Bounding H² instead of H: the Majorana–Hubbard model on a graph of six sites and six bonds

The γᵢ are Hermitian, with γᵢγⱼ + γⱼγᵢ = 2δᵢⱼ, and act on 8 states, of both fermion parities. A string is a Hermitian product such as iγ₁γ₂, and squares to 1. Enclose the lowest eigenvalue E₀ of
  (a) H = 2iγ₁γ₂ + 2iγ₂γ₃ + 2iγ₂γ₄ + 2iγ₃γ₅ + 2iγ₄γ₅ + 2iγ₄γ₆ + 3γ₂γ₃γ₄γ₅
  (b) H = iγ₁γ₂ + iγ₂γ₃ − iγ₂γ₄ − iγ₃γ₅ + iγ₄γ₅ + iγ₄γ₆ + γ₂γ₃γ₄γ₅

Bounds are rounded outwards (lower ones down, upper ones up). Percentages come from the rounded numbers as printed.

(a) A sum Σ aP of mutually anticommuting strings squares to Σ a², so it is at least −√(Σ a²). Splitting the terms into such groups,
  2iγ₁γ₂ + 2iγ₂γ₃ + 2iγ₂γ₄ ≥ −√(4 + 4 + 4) = −2√3
  2iγ₃γ₅ + 2iγ₄γ₅ ≥ −√(4 + 4) = −2√2
  3γ₂γ₃γ₄γ₅ + 2iγ₄γ₆ ≥ −√(9 + 4) = −√13
and E₀ ≥ −2√2 − 2√3 − √13 ≥ −9.8981.

In H², only commuting pairs leave cross terms:
  2(2iγ₁γ₂)(2iγ₃γ₅) = −8γ₁γ₂γ₃γ₅
  2(2iγ₁γ₂)(2iγ₄γ₅) = −8γ₁γ₂γ₄γ₅
  2(2iγ₁γ₂)(2iγ₄γ₆) = −8γ₁γ₂γ₄γ₆
  2(2iγ₂γ₃)(2iγ₄γ₅) = −8γ₂γ₃γ₄γ₅
  2(2iγ₂γ₃)(2iγ₄γ₆) = −8γ₂γ₃γ₄γ₆
  2(2iγ₂γ₃)(3γ₂γ₃γ₄γ₅) = −12iγ₄γ₅
  2(2iγ₂γ₄)(2iγ₃γ₅) = 8γ₂γ₃γ₄γ₅
  2(2iγ₂γ₄)(3γ₂γ₃γ₄γ₅) = 12iγ₃γ₅
  2(2iγ₃γ₅)(2iγ₄γ₆) = 8γ₃γ₄γ₅γ₆
  2(2iγ₃γ₅)(3γ₂γ₃γ₄γ₅) = 12iγ₂γ₄
  2(2iγ₄γ₅)(3γ₂γ₃γ₄γ₅) = −12iγ₂γ₃
So H² = 33 − 8γ₁γ₂γ₃γ₅ − 8γ₁γ₂γ₄γ₅ − 8γ₁γ₂γ₄γ₆ − 8γ₂γ₃γ₄γ₆ − 12iγ₄γ₅ + 12iγ₃γ₅ + 8γ₃γ₄γ₅γ₆ + 12iγ₂γ₄ − 12iγ₂γ₃. Shifting H cancels iγ₃γ₅ and iγ₂γ₄: (H − 3)² = 42 − 8γ₁γ₂γ₃γ₅ − 8γ₁γ₂γ₄γ₅ − 8γ₁γ₂γ₄γ₆ − 12iγ₁γ₂ − 18γ₂γ₃γ₄γ₅ − 8γ₂γ₃γ₄γ₆ − 24iγ₄γ₅ − 24iγ₂γ₃ + 8γ₃γ₄γ₅γ₆ − 12iγ₄γ₆.

Grouping again,
  −12iγ₁γ₂ − 24iγ₂γ₃ ≤ √(144 + 576) = 12√5
  −24iγ₄γ₅ − 8γ₁γ₂γ₄γ₆ − 8γ₂γ₃γ₄γ₆ ≤ √(576 + 64 + 64) = 8√11
  −8γ₁γ₂γ₄γ₅ − 18γ₂γ₃γ₄γ₅ − 12iγ₄γ₆ ≤ √(64 + 324 + 144) = 2√133
  −8γ₁γ₂γ₃γ₅ + 8γ₃γ₄γ₅γ₆ ≤ 16 (term by term)
Thus (H − 3)² ≤ 58 + 12√5 + 8√11 + 2√133 and E₀ ≥ −8.5945.

For an upper bound, start from the uniform mixture with iγ₁γ₂ = iγ₄γ₅ = −1. With c = cos θ and s = sin θ, U = exp(iθG/2) has U†PU = cP + i·sPG if P anticommutes with G. Apply U in turn for
  G = iγ₁γ₃, c₁ = 3/5, s₁ = −4/5
  G = iγ₅γ₆, c₂ = 12/13, s₂ = 5/13
  G = γ₁γ₃γ₄γ₅, c₃ = 24/25, s₃ = −7/25
Only products of the fixed strings have nonzero means in the starting state, so ⟨iγ₁γ₂⟩ = −c₁c₃ + s₁c₂s₃ = −24/65, ⟨iγ₂γ₃⟩ = s₁c₃ + c₁c₂s₃ = −12/13, ⟨iγ₂γ₄⟩ = ⟨iγ₃γ₅⟩ = 0, ⟨iγ₄γ₅⟩ = −c₂ = −12/13, ⟨iγ₄γ₆⟩ = −s₂c₃ = −24/65, ⟨γ₂γ₃γ₄γ₅⟩ = s₁c₂c₃ + c₁s₃ = −57/65. This gives ⟨H⟩ = 2·(−24/65) + 2·(−12/13) + 2·(−12/13) + 2·(−24/65) + 3·(−57/65) = −39/5 = −7.8.

Hence −8.5945 ≤ E₀ ≤ −7.8, a gap of 10% of the trial energy's depth below the spectrum's mean (at 0). Numerically (uncertified) E₀ ≈ −8.2524, so the upper bound has 57% of the slack.

(b) Grouping the terms,
  iγ₁γ₂ + iγ₂γ₃ − iγ₂γ₄ ≥ −√(1 + 1 + 1) = −√3
  −iγ₃γ₅ + iγ₄γ₅ ≥ −√(1 + 1) = −√2
  γ₂γ₃γ₄γ₅ + iγ₄γ₆ ≥ −√(1 + 1) = −√2
and E₀ ≥ −2√2 − √3 ≥ −4.5605.

The cross terms are
  2(iγ₁γ₂)(−iγ₃γ₅) = 2γ₁γ₂γ₃γ₅
  2(iγ₁γ₂)(iγ₄γ₅) = −2γ₁γ₂γ₄γ₅
  2(iγ₁γ₂)(iγ₄γ₆) = −2γ₁γ₂γ₄γ₆
  2(iγ₂γ₃)(iγ₄γ₅) = −2γ₂γ₃γ₄γ₅
  2(iγ₂γ₃)(iγ₄γ₆) = −2γ₂γ₃γ₄γ₆
  2(iγ₂γ₃)(γ₂γ₃γ₄γ₅) = −2iγ₄γ₅
  2(−iγ₂γ₄)(−iγ₃γ₅) = 2γ₂γ₃γ₄γ₅
  2(−iγ₂γ₄)(γ₂γ₃γ₄γ₅) = −2iγ₃γ₅
  2(−iγ₃γ₅)(iγ₄γ₆) = −2γ₃γ₄γ₅γ₆
  2(−iγ₃γ₅)(γ₂γ₃γ₄γ₅) = −2iγ₂γ₄
  2(iγ₄γ₅)(γ₂γ₃γ₄γ₅) = −2iγ₂γ₃
So H² = 7 + 2γ₁γ₂γ₃γ₅ − 2γ₁γ₂γ₄γ₅ − 2γ₁γ₂γ₄γ₆ − 2γ₂γ₃γ₄γ₆ − 2iγ₄γ₅ − 2iγ₃γ₅ − 2γ₃γ₄γ₅γ₆ − 2iγ₂γ₄ − 2iγ₂γ₃. Shifting H cancels iγ₃γ₅ and iγ₂γ₄: (H − 1)² = 8 + 2γ₁γ₂γ₃γ₅ − 2γ₁γ₂γ₄γ₅ − 2γ₁γ₂γ₄γ₆ − 2iγ₁γ₂ − 2γ₂γ₃γ₄γ₅ − 2γ₂γ₃γ₄γ₆ − 4iγ₄γ₅ − 4iγ₂γ₃ − 2γ₃γ₄γ₅γ₆ − 2iγ₄γ₆.

Grouping again,
  −4iγ₂γ₃ − 2γ₁γ₂γ₄γ₅ − 2γ₁γ₂γ₄γ₆ ≤ √(16 + 4 + 4) = 2√6
  −4iγ₄γ₅ − 2iγ₄γ₆ ≤ √(16 + 4) = 2√5
  −2γ₂γ₃γ₄γ₅ − 2γ₂γ₃γ₄γ₆ − 2γ₃γ₄γ₅γ₆ ≤ √(4 + 4 + 4) = 2√3
  −2iγ₁γ₂ + 2γ₁γ₂γ₃γ₅ ≤ 4 (term by term)
Thus (H − 1)² ≤ 12 + 2√3 + 2√5 + 2√6 and E₀ ≥ −3.9835.

For an upper bound, start from the state with iγ₁γ₂ = iγ₄γ₆ = −1, iγ₃γ₅ = 1. Apply U in turn for
  G = iγ₅γ₆, c₁ = 15/17, s₁ = −8/17
  G = iγ₁γ₃, c₂ = 4/5, s₂ = −3/5
Then ⟨iγ₁γ₂⟩ = −c₂ = −4/5, ⟨iγ₂γ₃⟩ = s₂ = −3/5, ⟨iγ₂γ₄⟩ = 0, ⟨iγ₃γ₅⟩ = c₁c₂ = 12/17, ⟨iγ₄γ₅⟩ = s₁ = −8/17, ⟨iγ₄γ₆⟩ = −c₁ = −15/17, ⟨γ₂γ₃γ₄γ₅⟩ = −s₁s₂ = −24/85. This gives ⟨H⟩ = −4/5 − 3/5 − 12/17 − 8/17 − 15/17 − 24/85 = −318/85 ≤ −3.7411.

Hence −3.9835 ≤ E₀ ≤ −3.7411, a gap of 6.5% of the trial energy's depth below the spectrum's mean (at 0). Numerically E₀ ≈ −3.8284, so the lower bound has 64% of the slack.